Grand potential of free fermions on a two-dimensional net with coordination 4 and 6 at T = 1/4

The infinite net has sites A, B and C in each cell (r₁,r₂). The bonds are A–A(0,1), A–B, A–B(−1,0), A–C, A–C(0,−1), B–C, B–C(1,0), C–C(0,1) and their translates, where a bare letter means cell 0. Spinless fermions hop with the one-particle matrix h, whose elements are −1 on every bond, at zero chemical potential. With Boltzmann's constant 1, bound W = −T ln 2 − Ω, where Ω is the grand potential per site.

Bounds are rounded outwards (lower ones down, upper ones up), and the gaps between them come from the printed numbers.

Over h's eigenvalues ε, Ω = ⟨ε⟩/2 − T⟨ln 2cosh(ε/2T)⟩. So W is the mean of g(x) = (1/4) ln cosh(2√x) over the spectrum of x = h². As a sum of T ln(1 + x/ν²) over Matsubara frequencies ν, g has derivatives of alternating sign. The absolute entries of h map the site weights (4, 3, 4) to (22, 16, 22), at most 11/2 times as much, so x ≤ 121/4.

Summing the squares in a row of hᵏ gives the diagonal of h²ᵏ.
At A and C, h²: 6×1² = 6; h⁴: 6² + 4² + 5×2² + 12×1² = 84; h⁶: 17² + 2×15² + 13² + 2×12² + 10² + 8² + 3×4² + 14×3² + 8×2² + 4×1² = 1570.
At B, h²: 4×1² = 4; h⁴: 4² + 6×2² + 8×1² = 48; h⁶: 4×12² + 2×6² + 4² + 16×3² + 6×2² + 4×1² = 836; h⁸: 48² + 4×39² + 6×28² + 4×27² + 2×12² + 2×8² + 8×7² + 8×6² + 4×5² + 14×4² + 4×1² = 17432.

For k = 0, 1, …, the moments mₖ = ⟨xᵏ⟩ begin 1, 16/3, 72, 3976/3, 28280, 655732, 16022136, 405567228. The means of (121/4 − x)xᵏ begin 299/12, 268/3, 2558/3, 35434/3, 199738, 3813757.

A Gauss, Radau or Lobatto rule replaces the spectrum by a few weighted nodes with the same moments up to order K, fixing none, one or both ends of x's range as nodes. The others are the roots of a polynomial that is orthogonal under the weight which vanishes at those ends. The rule integrates a Hermite interpolant of g, whose remainder has one sign, so rules with a node at 0 give lower bounds and the others upper bounds.
K = 1: Lobatto gives (299/363) g(0) + (64/363) g(121/4), so W ≥ 0.454.
   Gauss gives g(16/3), so W ≤ 0.982.
K = 2: Radau gives (49/81) g(0) + (32/81) g(27/2), so W ≥ 0.657.
   Radau gives 0.9344 g(1072/299) + 0.06556 g(121/4) ≈ 0.723 + 0.169, so W ≤ 0.892.
K = 3: Lobatto gives 0.5143 g(0) + 0.4520 g(1279/134) + 0.03368 g(121/4) ≈ 0 + 0.6199 + 0.0868, so W ≥ 0.706.
   Gauss, from the roots of 49x² − 1059x + 2120, gives 0.8192 g(2.233) + 0.1808 g(19.38) ≈ 0.471 + 0.367, so W ≤ 0.838.
K = 4: Radau, from the roots of 5x² − 147x + 742, gives (3/7) g(0) + 0.47208 g(6.4726) + 0.099345 g(22.927) ≈ 0 + 0.5187 + 0.2206, so W ≥ 0.739.
   Radau, from the roots of 79591x² − 1308765x + 1968632, gives 0.74474 g(1.675) + 0.23484 g(14.77) + 0.020424 g(121/4) ≈ 0.354 + 0.411 + 0.053, so W ≤ 0.818.
K = 5: Lobatto, from the roots of 738237x² − 17487295x + 69305264, gives 0.3788 g(0) + 0.4708 g(5.032) + 0.1368 g(18.66) + 0.01362 g(121/4) ≈ 0 + 0.446 + 0.272 + 0.035, so W ≥ 0.753.
   Gauss, from the roots of 101124x³ − 3744041x² + 31669743x − 33357352, gives 0.6626 g(1.225) + 0.2749 g(10.75) + 0.06252 g(25.05) ≈ 0.254 + 0.403 + 0.146, so W ≤ 0.803.

Gaps are relative to the last row's midpoint, W ≈ 0.776, and some odd K are skipped.
K | W ≥ | W ≤ | gap/W
6 | 0.763 | 0.795 | 4.1%
7 | 0.767 | 0.789 | 2.8%
8 | 0.770 | 0.785 | 1.9%
10 | 0.7734 | 0.7801 | 0.86%
12 | 0.7748 | 0.7781 | 0.43%
14 | 0.7756 | 0.7772 | 0.21%
16 | 0.77593 | 0.77672 | 0.10%
18 | 0.77610 | 0.77651 | 0.053%
20 | 0.77619 | 0.77640 | 0.027%
These rules and 20 exact moments took 0.2 s. The high-temperature series begins 8/3 − 24 + 63616/135 − 109888/9 ≈ −11760, with growing terms. At K = 8, knowing only x ≤ 121/2 gives W ≤ 0.787, and having no ceiling W ≤ 0.789, which multiply the gap by 1.1 and 1.3.

Now reverse the hopping's sign on the A–A(0,1) and B–C(1,0) bonds.
At A and C, h²: 6×1² = 6; h⁴: 6² + 2² + 12×1² = 52; h⁶: 4×9² + 2×8² + 2×3² + 3×2² + 16×1² = 498.
At B, h²: 4×1² = 4; h⁴: 4² + 2×2² + 8×1² = 32; h⁶: 4×8² + 2×3² + 18×1² = 292.
The moments become 1, 16/3, 136/3, 1288/3, 13096/3, 140716/3, …, first differing at m₂. With the same K for both models, it takes K = 4 to prove that this lowers Ω, by W ≥ 0.836 against the old bound, W ≤ 0.818.